# A lower bound from local energies: 6 electrons in 5 orbitals of propionitrile

Propionitrile (C₃H₅N, SMILES CCC#N, with its heavy atoms numbered from the left). Bond lengths in Å: C1–C2 1.53; C1–H5 1.09. We keep 6 electrons in 5 atom-centred combinations of RHF/cc-pVDZ orbitals, and freeze the other 24. They are 1 = sp(C1→H5), 2 = s(H5), 3 = sp(N), 4 = sp(C1→C2), 5 = sp(C2→C1). Only the Coulomb integrals (pp|qq) and the larger exchange integrals (pq|pq) are kept, and the mean field of the others is included in h.

H = Σ h_pq E_pq + ½ Σ (pq|rs) (E_pq E_rs − δ_qr E_ps), where E_pq = a†_p↑ a_q↑ + a†_p↓ a_q↓. It is defined by these rounded integrals, in units of 10 millihartree, with h_pq = h_qp and (pq|rs) = (qp|rs) = (rs|pq). Any others are zero.
h11 = −223, h22 = −178, h33 = −197, h44 = −224, h55 = −198, h12 = −40, h14 = −6, h15 = −5, h24 = −5, h25 = −5, h45 = −42
(11|11) = 79, (11|22) = 50, (11|33) = 14, (11|44) = 64, (11|55) = 37, (22|22) = 80, (22|33) = 14, (22|44) = 37, (22|55) = 26, (33|33) = 76, (33|44) = 15, (33|55) = 17, (44|44) = 78, (44|55) = 49, (55|55) = 80
(14|14) = 6

Proved bounds are rounded outwards, and the gaps between them come from the printed numbers. Means, estimates and other approximate numbers below are rounded one at a time, so a list of them can miss its exact total in the last digit, and one that shows as zero may just be small. The bounds and gains that are used to compare choices come from unrounded coefficients, so a proof with rounded ones can differ from them. Choices that are combined are tuned again together, so their gains do not simply add.

The aim is to bound the lowest energy E with three up and three down electrons from below, using only a guess at the sizes of the ground state's amplitudes.

## A trial state

For an upper bound use a Gutzwiller state ψ. Start from the determinant with these molecular orbitals, given as unnormalized combinations of orbitals 1 to 5:
two electrons in each of (20, 19, 0, 0, 0), (0, 0, 1, 0, 0) and (0, 0, 0, 4, 5)
Expand it in occupations of the original orbitals, and multiply each term by g_p for every doubly occupied p, with g = (0.9, 0.75, 1, 1, 0.7).
Let z1 be the number of electrons in orbital 1 minus one, m1 its up electrons minus its down electrons, and so on. Summing exactly over the determinants of ψ gives, after rounding,
⟨z⟩ ≈ (0.11, −0.11, 1.00, −0.04, 0.04)
⟨z²⟩ ≈ (0.41, 0.41, 1.00, 0.41, 0.41)
The off-diagonal elements of h contribute −160.621 to its energy and the rest of H −737.849, both rounded up, so E ≤ −898.47.

## One square for each pair of determinants

Choose any positive number u_I for each determinant I. If H connects I and J by the element t, take the vector v = u_J |I⟩ ± u_I |J⟩, with the sign of t. The nonnegative operator |t| v v†/(u_I u_J) has that same element, and has |t| u_J/u_I and |t| u_I/u_J on its diagonal. Subtracting one of these for every such pair leaves a diagonal operator, with the values
e_I = H_II − Σ_J |H_IJ| u_J/u_I, summed over J ≠ I.
So E is at least the lowest of these local energies, which is Barta's inequality. The off-diagonal elements of H are the h_pq, for an electron that moves between p and q, and the exchange integrals (pq|pq), for two opposite spins that change places or a pair that moves. Measure the local energies from −764, the lowest H_II, and write a determinant by what each orbital holds.

Taking every u = 1 gives Gershgorin's bound.

The lowest local energies are those of these determinants, and of any with the same sum:
|↑↓2↑↓⟩: 0 − 2·42 − 2·40 − 4·5 = −184
|↑↓2↓↑⟩: 6 − 2·42 − 2·40 − 3·6 − 2·5 = −186
|202↑↓⟩: 22 − 2·42 − 2·40 − 3·5 − 6 = −163
So E ≥ −764 − 186 = −950. The mean local energy, weighted by u², is about −21.52.
That mean is the energy of u itself when the signs are ignored, so no choice of u can give a bound above it.

## Improving the guess

Raising u for a determinant raises its own local energy and lowers its neighbours'. So u should grow where the local energy is lowest. Take u to be a product of factors g^f, like a Jastrow factor, where each f is a simple function of the occupations. These are the families to try:
- each orbital's charge: z1, z2, z3, z4, z5
- Gutzwiller factors: z1², z2², z3², z4², z5²
- spins across the strong hops: m1 m2, m4 m5
- charges across the strong hops: z1 z2, z4 z5
- both ends of a strong hop charged: z1² z2², z4² z5²
- other pairs of charges: z1 z4, z1 z5, z2 z4, z2 z5, z3 z5
- other coupled spins: m1 m4, m1 m5, m2 m4, m2 m5
A family is promising if it accounts for much of the variation in the local energy. So each round shows the share of its variance, weighted by u², that a least-squares fit gains from the family. But the bound depends only on the lowest local energies, so a family helps only if it tells those determinants from their neighbours. The last column is the lowest local energy with that family added, when all the g are tuned to make it highest (computed, not proved). We take the best by that column, for up to four rounds. After each choice we tune the g with a preference for values near 1, round them, and then adjust them in steps of 0.01 to raise the bound. That preference, as well as the rounding, can leave the bound below the value in the table.

## Round 1

| family | share of the variance | lowest local energy |
| --- | --- | --- |
| each orbital's charge | 71% | −186.0 |
| Gutzwiller factors | 11% | −172.1 |
| spins across the strong hops | 12% | −169.7 |
| charges across the strong hops | 25% | −174.6 |
| both ends of a strong hop charged | 3% | −173.8 |
| other pairs of charges | 11% | −176.1 |
| other coupled spins | 1% | −175.3 |

Take spins across the strong hops. Tuning, rounding and adjusting the g gives
u = 0.93^(m1 m2) · 0.93^(m4 m5)

The lowest local energies are those of these determinants, and of any with the same sum, where the ratios are shown rounded:
|↑↓2↑↓⟩: 0 − 164·0.930 − 20·0.865 ≈ −169.82
|↑↓2↓↑⟩: 6 − 164·0.930 − 22·0.865 − 6·0.748 ≈ −170.04
|20202⟩: 35 − 164·1.07527 − 28·1.00000 ≈ −169.34
So E ≥ −764 − 170.04 = −934.04. The mean local energy, weighted by u², is about −25.09.

## Round 2

| family | share of the variance | lowest local energy |
| --- | --- | --- |
| each orbital's charge | 68% | −162.7 |
| Gutzwiller factors | 4% | −163.9 |
| charges across the strong hops | 29% | −156.3 |
| both ends of a strong hop charged | 2% | −158.3 |
| other pairs of charges | 12% | −151.1 |
| other coupled spins | 3% | −162.9 |

Take other pairs of charges. Tuning, rounding and adjusting the g gives
u = 0.88^(m1 m2) · 0.85^(m4 m5) · 1.49^(z1 z4) · 1.68^(z1 z5) · 1.69^(z2 z4) · 1.75^(z2 z5) · 1.01^(z3 z5)

The lowest local energies are those of these determinants, and of any with the same sum, where the ratios are shown rounded:
|20202⟩: 35 − 84·1.06976 − 80·1.04363 − 12·0.52480 − 10·0.61027 − 6·0.12405 ≈ −151.49
|20220⟩: 69 − 84·1.29382 − 80·1.23734 − 10·0.65074 − 10·0.64813 ≈ −151.66
|00222⟩: 84 − 12·4.2304 − 10·4.9194 − 6·8.0611 − 10·4.4067 − 10·4.3372 ≈ −151.76
So E ≥ −764 − 151.77 = −915.77. The mean local energy, weighted by u², is about −6.90.

## Round 3

| family | share of the variance | lowest local energy |
| --- | --- | --- |
| each orbital's charge | 39% | −146.6 |
| Gutzwiller factors | 1% | −147.0 |
| charges across the strong hops | 28% | −147.0 |
| both ends of a strong hop charged | 0% | −145.3 |
| other coupled spins | 0% | −145.8 |

Take both ends of a strong hop charged. Tuning, rounding and adjusting the g gives
u = 0.61^(m1 m2) · 0.6^(m4 m5) · 1.59^(z1 z4) · 1.79^(z1 z5) · 1.79^(z2 z4) · 1.86^(z2 z5) · 1.01^(z3 z5) · 1.44^(z1² z2²) · 1.42^(z4² z5²)

The lowest local energies are those of these determinants, and of any with the same sum, where the ratios are shown rounded:
|↑↓2↑↓⟩: 0 − 80·0.8784 − 42·0.8605 − 42·0.8436 − 10·0.2045 − 5·0.2065 − 5·0.2024 ≈ −145.93
|202↑↓⟩: 22 − 80·1.1384 − 42·0.9323 − 42·0.7786 − 6·0.2328 − 5·0.2621 − 5·0.2305 − 5·0.2263 ≈ −145.92
|20202⟩: 35 − 84·1.0726 − 80·1.0508 − 12·0.2427 − 10·0.2811 − 6·0.0974 ≈ −145.47
So E ≥ −764 − 145.94 = −909.94. The mean local energy, weighted by u², is about −28.14.

## Round 4

| family | share of the variance | lowest local energy |
| --- | --- | --- |
| each orbital's charge | 61% | −141.3 |
| Gutzwiller factors | 1% | −145.2 |
| charges across the strong hops | 61% | −145.2 |
| other coupled spins | 0% | −144.0 |

Take each orbital's charge. Tuning, rounding and adjusting the g gives
u = 0.59^(m1 m2) · 0.59^(m4 m5) · 1.53^(z1 z4) · 1.78^(z1 z5) · 1.79^(z2 z4) · 1.95^(z2 z5) · 1.04^(z3 z5) · 1.41^(z1² z2²) · 1.42^(z4² z5²) · 1.02^(z1) · 0.92^(z2) · 1.02^(z4) · 1.03^(z5)

The lowest local energies are those of these determinants, and of any with the same sum, where the ratios are shown rounded:
|↑02↓2⟩: 45 − 42·1.03732 − 40·0.98810 − 6·4.16955 − 5·4.81114 − 5·4.43743 − 5·4.23310 − 6·1.00000 − 5·0.58298 − 6·0.41072 ≈ −141.90
|20220⟩: 69 − 84·1.3387 − 80·1.1579 − 10·0.3129 − 10·0.2703 ≈ −141.91
|↑22↓0⟩: 75 − 40·1.2146 − 42·1.1441 − 5·6.5225 − 5·5.2034 − 6·4.1695 − 5·4.8941 − 6·1.0000 − 5·0.7904 − 6·0.4107 ≈ −142.17
So E ≥ −764 − 142.17 = −906.17. The mean local energy, weighted by u², is about −32.88.

## Where the slack is

The bound is about 7.70 below the upper bound. In ψ the squares account for 5.25 of that, and local energies above the lowest for 2.45. A perfect u would give about −903.57 (computed, not proved), which is the lowest energy if every off-diagonal element of H is made negative. The rest of the way to E is the price of ignoring the signs, which can't all be favourable around every loop of moves.

## Result

So −906.17 ≤ E ≤ −898.47 is proved for this Hamiltonian. The window is 7.70 wide (about 77 millihartree). Diagonalizing in floating point gives E ≈ −898.77, which isn't part of the proof.

# The same method for 6 electrons in 5 orbitals of propionitrile with its C1–C2 bond stretched to 1.80 Å

Propionitrile (C₃H₅N, SMILES CCC#N, with its heavy atoms numbered from the left), with its C1–C2 bond stretched from 1.53 to 1.80 Å. Bond lengths in Å: C1–H5 1.09. We keep 6 electrons in 5 atom-centred combinations of RHF/cc-pVDZ orbitals, and freeze the other 24. They are 1 = sp(C1→H5), 2 = s(H5), 3 = sp(N), 4 = sp(C1→C2), 5 = sp(C2→C1). Only the Coulomb integrals (pp|qq) and the larger exchange integrals (pq|pq) are kept, and the mean field of the others is included in h.

H = Σ h_pq E_pq + ½ Σ (pq|rs) (E_pq E_rs − δ_qr E_ps), where E_pq = a†_p↑ a_q↑ + a†_p↓ a_q↓. It is defined by these rounded integrals, in units of 10 millihartree, with h_pq = h_qp and (pq|rs) = (qp|rs) = (rs|pq). Any others are zero.
h11 = −216, h22 = −173, h33 = −196, h44 = −213, h55 = −184, h12 = −40, h14 = −6, h15 = −4, h24 = −3, h25 = −4, h45 = −27
(11|11) = 80, (11|22) = 50, (11|33) = 13, (11|44) = 62, (11|55) = 32, (22|22) = 80, (22|33) = 13, (22|44) = 37, (22|55) = 24, (33|33) = 76, (33|44) = 14, (33|55) = 18, (44|44) = 71, (44|55) = 42, (55|55) = 73
(14|14) = 6

The aim is to bound the lowest energy E with three up and three down electrons from below, using only a guess at the sizes of the ground state's amplitudes.

## A trial state

For an upper bound use a Gutzwiller state ψ. Start from the determinant with these molecular orbitals, given as unnormalized combinations of orbitals 1 to 5:
two electrons in each of (19, 20, 0, 0, 0), (0, 0, 1, 0, 0) and (0, 0, 0, 3, 4)
Expand it in occupations of the original orbitals, and multiply each term by g_p for every doubly occupied p, with g = (1, 0.7, 0.7, 0.95, 0.6).
Summing exactly over the determinants of ψ gives, after rounding,
⟨z⟩ ≈ (0.10, −0.10, 1.00, −0.04, 0.04)
⟨z²⟩ ≈ (0.42, 0.42, 1.00, 0.36, 0.36)
The off-diagonal elements of h contribute −130.229 to its energy and the rest of H −719.978, both rounded up, so E ≤ −850.20.

## One square for each pair of determinants

The off-diagonal elements of H are the h_pq, for an electron that moves between p and q, and the exchange integrals (pq|pq), for two opposite spins that change places or a pair that moves. Measure the local energies from −745, the lowest H_II, and write a determinant by what each orbital holds.

Taking every u = 1 gives Gershgorin's bound.

The lowest local energies are those of these determinants, and of any with the same sum:
|↑↓2↑↓⟩: 0 − 2·40 − 2·27 − 2·4 − 2·3 = −148
|↑↓2↓↑⟩: 6 − 2·40 − 2·27 − 3·6 − 2·4 = −154
|202↑↓⟩: 20 − 2·40 − 2·27 − 2·4 − 6 − 3 = −131
So E ≥ −745 − 154 = −899. The mean local energy, weighted by u², is about −0.56.

## Improving the guess

Take u to be a product of factors g^f, like a Jastrow factor, where each f is a simple function of the occupations. These are the families to try:
- each orbital's charge: z1, z2, z3, z4, z5
- Gutzwiller factors: z1², z2², z3², z4², z5²
- spins across the strong hops: m1 m2, m4 m5
- charges across the strong hops: z1 z2, z4 z5
- both ends of a strong hop charged: z1² z2², z4² z5²
- other pairs of charges: z1 z4, z1 z5, z2 z4, z2 z5, z3 z5
- other coupled spins: m1 m4, m1 m5, m2 m4, m2 m5
The last column is the lowest local energy with that family added, when all the g are tuned to make it highest (computed, not proved).

## Round 1

| family | share of the variance | lowest local energy |
| --- | --- | --- |
| each orbital's charge | 74% | −154.0 |
| Gutzwiller factors | 11% | −140.6 |
| spins across the strong hops | 10% | −138.0 |
| charges across the strong hops | 22% | −143.3 |
| both ends of a strong hop charged | 4% | −142.5 |
| other pairs of charges | 11% | −144.8 |
| other coupled spins | 0% | −142.6 |

Take spins across the strong hops. Tuning, rounding and adjusting the g gives
u = 0.94^(m1 m2) · 0.89^(m4 m5)

The lowest local energies are those of these determinants, and of any with the same sum, where the ratios are shown rounded:
|↑↓2↑↓⟩: 0 − 80·0.9400 − 54·0.8900 − 14·0.8366 ≈ −134.97
|↑↓2↓↑⟩: 6 − 80·0.9400 − 54·0.8900 − 20·0.8366 − 6·0.6999 ≈ −138.19
|20202⟩: 34 − 80·1.0638 − 54·1.1236 − 26·1.0000 ≈ −137.78
So E ≥ −745 − 138.2 = −883.2. The mean local energy, weighted by u², is about −4.13.

## Round 2

| family | share of the variance | lowest local energy |
| --- | --- | --- |
| each orbital's charge | 71% | −130.6 |
| Gutzwiller factors | 5% | −131.8 |
| charges across the strong hops | 27% | −125.7 |
| both ends of a strong hop charged | 2% | −127.6 |
| other pairs of charges | 11% | −119.8 |
| other coupled spins | 4% | −131.6 |

Take other pairs of charges. Tuning, rounding and adjusting the g gives
u = 0.9^(m1 m2) · 0.78^(m4 m5) · 1.49^(z1 z4) · 1.63^(z1 z5) · 1.73^(z2 z4) · 1.72^(z2 z5) · 1.03^(z3 z5)

The lowest local energies are those of these determinants, and of any with the same sum, where the ratios are shown rounded:
|↑↓2↑↓⟩: 0 − 80·0.90 − 27·0.80 − 27·0.76 − 6·0.41 − 4·0.44 − 4·0.42 ≈ −120.02
|↑↓2↓↑⟩: 6 − 80·0.9000 − 27·0.8034 − 27·0.7573 − 12·0.4711 − 6·0.4928 − 4·0.4204 − 4·0.3963 ≈ −120.02
|00222⟩: 75 − 12·4.2017 − 6·7.9518 − 8·4.7090 − 8·4.0557 − 6·4.4336 ≈ −119.85
So E ≥ −745 − 120.02 = −865.02. The mean local energy, weighted by u², is about 12.53.

## Round 3

| family | share of the variance | lowest local energy |
| --- | --- | --- |
| each orbital's charge | 42% | −114.5 |
| Gutzwiller factors | 2% | −117.2 |
| charges across the strong hops | 29% | −117.2 |
| both ends of a strong hop charged | 0% | −115.7 |
| other coupled spins | 1% | −116.4 |

Take each orbital's charge. Tuning, rounding and adjusting the g gives
u = 0.84^(m1 m2) · 0.78^(m4 m5) · 1.35^(z1 z4) · 1.72^(z1 z5) · 1.7^(z2 z4) · 1.96^(z2 z5) · 1.04^(z3 z5) · 1.02^(z1) · 0.9^(z2) · 1.05^(z4) · 1.04^(z5)

The lowest local energies are those of these determinants, and of any with the same sum, where the ratios are shown rounded:
|↑↓2↑↓⟩: 0 − 40·0.9520 − 40·0.7412 − 27·0.8035 − 27·0.7572 − 4·0.4039 − 4·0.3592 − 3·0.4496 − 3·0.3304 ≈ −115.26
|↑↓2↓↑⟩: 6 − 40·0.9520 − 40·0.7412 − 27·0.8035 − 27·0.7572 − 6·0.4996 − 6·0.4715 − 6·0.4293 − 4·0.4017 − 4·0.2782 ≈ −114.99
|00222⟩: 75 − 6·8.0682 − 12·3.8346 − 8·4.7688 − 8·4.2919 − 6·3.8556 ≈ −115.04
So E ≥ −745 − 115.26 = −860.26. The mean local energy, weighted by u², is about 8.62.

## Round 4

| family | share of the variance | lowest local energy |
| --- | --- | --- |
| Gutzwiller factors | 6% | −112.4 |
| charges across the strong hops | 2% | −112.4 |
| both ends of a strong hop charged | 0% | −110.9 |
| other coupled spins | 2% | −111.5 |

Take both ends of a strong hop charged. Tuning, rounding and adjusting the g gives
u = 0.59^(m1 m2) · 0.57^(m4 m5) · 1.47^(z1 z4) · 1.79^(z1 z5) · 1.78^(z2 z4) · 1.99^(z2 z5) · 1.05^(z3 z5) · 1.02^(z1) · 0.9^(z2) · 1.05^(z4) · 1.05^(z5) · 1.41^(z1² z2²) · 1.35^(z4² z5²)

The lowest local energies are those of these determinants, and of any with the same sum, where the ratios are shown rounded:
|↑↓2↑↓⟩: 0 − 40·0.9428 − 40·0.7340 − 27·0.8080 − 27·0.7329 − 4·0.2031 − 4·0.1738 − 3·0.2204 − 3·0.1619 ≈ −111.33
|20202⟩: 34 − 80·0.974 − 54·1.136 − 12·0.250 − 8·0.268 − 6·0.104 ≈ −111.03
|20220⟩: 66 − 80·1.15524 − 54·1.48622 − 8·0.34746 − 6·0.27400 ≈ −111.10
So E ≥ −745 − 111.34 = −856.34. The mean local energy, weighted by u², is about −10.94.

## Where the slack is

The bound is about 6.14 below the upper bound. In ψ the squares account for 4.32 of that, and local energies above the lowest for 1.81. Rounding accounts for the remaining 0.01. A perfect u would give about −854.39 (computed, not proved), which is the lowest energy if every off-diagonal element of H is made negative. The rest of the way to E is the price of ignoring the signs, which can't all be favourable around every loop of moves.

## Result

So −856.34 ≤ E ≤ −850.20 is proved for this Hamiltonian. The window is 6.14 wide (about 61 millihartree). Diagonalizing in floating point gives E ≈ −850.57, which isn't part of the proof.

# The same method for 6 electrons in 5 orbitals of propionitrile with its C1–C2 bond stretched to 2.50 Å

Propionitrile (C₃H₅N, SMILES CCC#N, with its heavy atoms numbered from the left), with its C1–C2 bond stretched from 1.53 to 2.50 Å. Bond lengths in Å: C1–H5 1.09. We keep 6 electrons in 5 atom-centred combinations of RHF/cc-pVDZ orbitals, and freeze the other 24. They are 1 = sp(C1→H5), 2 = s(H5), 3 = sp(N), 4 = sp(C1→C2), 5 = sp(C2→C1). Only the Coulomb integrals (pp|qq) and the larger exchange integrals (pq|pq) are kept, and the mean field of the others is included in h. Off-diagonal elements of h that are smaller than 30 millihartree are dropped.

H = Σ h_pq E_pq + ½ Σ (pq|rs) (E_pq E_rs − δ_qr E_ps), where E_pq = a†_p↑ a_q↑ + a†_p↓ a_q↓. It is defined by these rounded integrals, in units of 10 millihartree, with h_pq = h_qp and (pq|rs) = (qp|rs) = (rs|pq). Any others are zero.
h11 = −202, h22 = −164, h33 = −191, h44 = −189, h55 = −158, h12 = −39, h14 = −5, h45 = −11
(11|11) = 80, (11|22) = 50, (11|33) = 12, (11|44) = 58, (11|55) = 24, (22|22) = 81, (22|33) = 11, (22|44) = 36, (22|55) = 19, (33|33) = 76, (33|44) = 13, (33|55) = 18, (44|44) = 60, (44|55) = 29, (55|55) = 61
(14|14) = 6

The aim is to bound the lowest energy E with three up and three down electrons from below, using only a guess at the sizes of the ground state's amplitudes.

## A trial state

For an upper bound use a Gutzwiller state ψ. Start from the determinant with these molecular orbitals, given as unnormalized combinations of orbitals 1 to 5:
two electrons in each of (48, 50, 0, 4, −1), (0, 0, 1, 0, 0) and (1, −1, 0, 21, 50)
Expand it in occupations of the original orbitals, and multiply each term by g_p for every doubly occupied p, with g = (1, 0.7, 1, 1, 0.25).
Summing exactly over the determinants of ψ gives, after rounding,
⟨z⟩ ≈ (0.11, −0.11, 1.00, −0.07, 0.07)
⟨z²⟩ ≈ (0.42, 0.42, 1.00, 0.21, 0.21)
The off-diagonal elements of h contribute −94.507 to its energy and the rest of H −680.383, both rounded up, so E ≤ −774.89.

## One square for each pair of determinants

The off-diagonal elements of H are the h_pq, for an electron that moves between p and q, and the exchange integrals (pq|pq), for two opposite spins that change places or a pair that moves. Measure the local energies from −701, the lowest H_II, and write a determinant by what each orbital holds.

Taking every u = 1 gives Gershgorin's bound.

The lowest local energies are those of these determinants, and of any with the same sum:
|↑↓2↑↓⟩: 0 − 2·39 − 2·11 = −100
|↑↓2↓↑⟩: 6 − 2·39 − 2·11 − 2·5 − 6 = −110
|20202⟩: 32 − 2·39 − 2·11 − 2·5 − 6 = −84
So E ≥ −701 − 110 = −811. The mean local energy, weighted by u², is about 29.72.

## Improving the guess

Take u to be a product of factors g^f, like a Jastrow factor, where each f is a simple function of the occupations. These are the families to try:
- each orbital's charge: z1, z2, z3, z4, z5
- Gutzwiller factors: z1², z2², z3², z4², z5²
- spins across the strong hops: m1 m2
- charges across the strong hops: z1 z2
- both ends of a strong hop charged: z1² z2²
- other pairs of charges: z1 z4, z1 z5, z2 z4, z2 z5, z4 z5
- other coupled spins: m1 m4, m4 m5
The last column is the lowest local energy with that family added, when all the g are tuned to make it highest (computed, not proved).

## Round 1

| family | share of the variance | lowest local energy |
| --- | --- | --- |
| each orbital's charge | 74% | −110.0 |
| Gutzwiller factors | 12% | −97.8 |
| spins across the strong hops | 9% | −96.4 |
| charges across the strong hops | 22% | −99.6 |
| both ends of a strong hop charged | 3% | −98.8 |
| other pairs of charges | 8% | −93.3 |
| other coupled spins | 2% | −94.6 |

Take other pairs of charges. Tuning, rounding and adjusting the g gives
u = 3.18^(z1 z4) · 2.46^(z1 z5) · 2.25^(z2 z4) · 1.69^(z2 z5) · 1.8^(z4 z5)

The lowest local energies are those of these determinants, and of any with the same sum, where the ratios are shown rounded:
|↑↓2↓↑⟩: 6 − 84·1.0000 − 22·0.5556 − 10·0.3145 ≈ −93.37
|↑↓202⟩: 28 − 39·1.0299 − 22·1.8000 − 39·0.9709 − 5·0.7317 ≈ −93.29
|20202⟩: 32 − 78·0.9709 − 22·1.7477 − 10·1.0341 − 6·0.1058 ≈ −93.16
So E ≥ −701 − 93.37 = −794.37. The mean local energy, weighted by u², is about 103.81.

## Round 2

| family | share of the variance | lowest local energy |
| --- | --- | --- |
| each orbital's charge | 23% | −92.0 |
| Gutzwiller factors | 5% | −83.7 |
| spins across the strong hops | 4% | −82.9 |
| charges across the strong hops | 8% | −83.7 |
| both ends of a strong hop charged | 0% | −84.0 |
| other coupled spins | 1% | −89.1 |

Take spins across the strong hops. Tuning, rounding and adjusting the g gives
u = 2.95^(z1 z4) · 2.06^(z1 z5) · 2.52^(z2 z4) · 1.46^(z2 z5) · 1.71^(z4 z5) · 0.88^(m1 m2)

The lowest local energies are those of these determinants, and of any with the same sum, where the ratios are shown rounded:
|↑↓2↓↑⟩: 6 − 78·0.880 − 22·0.585 − 6·0.774 − 10·0.298 ≈ −83.13
|0↑22↓⟩: 14 − 39·1.1706 − 5·3.3523 − 11·1.4320 − 5·2.5960 − 6·1.0000 ≈ −83.15
|20202⟩: 32 − 78·0.9428 − 22·1.4187 − 10·0.9717 − 6·0.1085 ≈ −83.12
So E ≥ −701 − 83.15 = −784.15. The mean local energy, weighted by u², is about 94.22.

## Round 3

| family | share of the variance | lowest local energy |
| --- | --- | --- |
| each orbital's charge | 22% | −77.7 |
| Gutzwiller factors | 5% | −81.4 |
| charges across the strong hops | 12% | −81.4 |
| both ends of a strong hop charged | 0% | −81.0 |
| other coupled spins | 0% | −80.9 |

Take each orbital's charge. Tuning, rounding and adjusting the g gives
u = 2.5^(z1 z4) · 1.5^(z1 z5) · 3.33^(z2 z4) · 1.74^(z2 z5) · 1.77^(z4 z5) · 0.81^(m1 m2) · 1.04^(z1) · 0.91^(z2) · 0.93^(z4) · 1.13^(z5)

The lowest local energies are those of these determinants, and of any with the same sum, where the ratios are shown rounded:
|022↑↓⟩: 46 − 78·1.41093 − 11·0.59783 − 11·0.53392 − 5·0.33582 ≈ −78.18
|20220⟩: 73 − 78·1.2404 − 22·2.4695 ≈ −78.08
|02202⟩: 85 − 78·1.620 − 22·1.673 ≈ −78.17
So E ≥ −701 − 78.19 = −779.19. The mean local energy, weighted by u², is about 84.42.

## Round 4

| family | share of the variance | lowest local energy |
| --- | --- | --- |
| Gutzwiller factors | 4% | −76.1 |
| charges across the strong hops | 2% | −76.1 |
| both ends of a strong hop charged | 0% | −75.9 |
| other coupled spins | 0% | −75.4 |

Take other coupled spins. Tuning, rounding and adjusting the g gives
u = 1.51^(z1 z4) · 1.2^(z1 z5) · 1.9^(z2 z4) · 1.33^(z2 z5) · 0.7^(z4 z5) · 0.83^(m1 m2) · 1.06^(z1) · 0.93^(z2) · 0.93^(z4) · 1.1^(z5) · 1.02^(m1 m4) · 0.38^(m4 m5)

The lowest local energies are those of these determinants, and of any with the same sum, where the ratios are shown rounded:
|↑↓2↑↓⟩: 0 − 39·0.9275 − 39·0.7139 − 11·0.6295 − 11·0.4500 ≈ −75.89
|↑↑2↓↓⟩: 6 − 6·10.053 − 5·2.441 − 5·1.879 ≈ −75.92
|↑↓2↓↑⟩: 6 − 39·0.9649 − 39·0.7428 − 11·0.6549 − 11·0.4681 − 5·0.2428 − 5·0.1869 − 6·0.0995 ≈ −75.70
So E ≥ −701 − 75.92 = −776.92. The mean local energy, weighted by u², is about 18.24.

## Where the slack is

The bound is about 2.03 below the upper bound. In ψ the squares account for 1.11 of that, and local energies above the lowest for 0.92. A perfect u would give about −775.34 (computed, not proved), which is the lowest energy if every off-diagonal element of H is made negative. The rest of the way to E is the price of ignoring the signs, which can't all be favourable around every loop of moves.

## Result

So −776.92 ≤ E ≤ −774.89 is proved for this Hamiltonian. The window is 2.03 wide (about 20 millihartree). Diagonalizing in floating point gives E ≈ −775.22, which isn't part of the proof.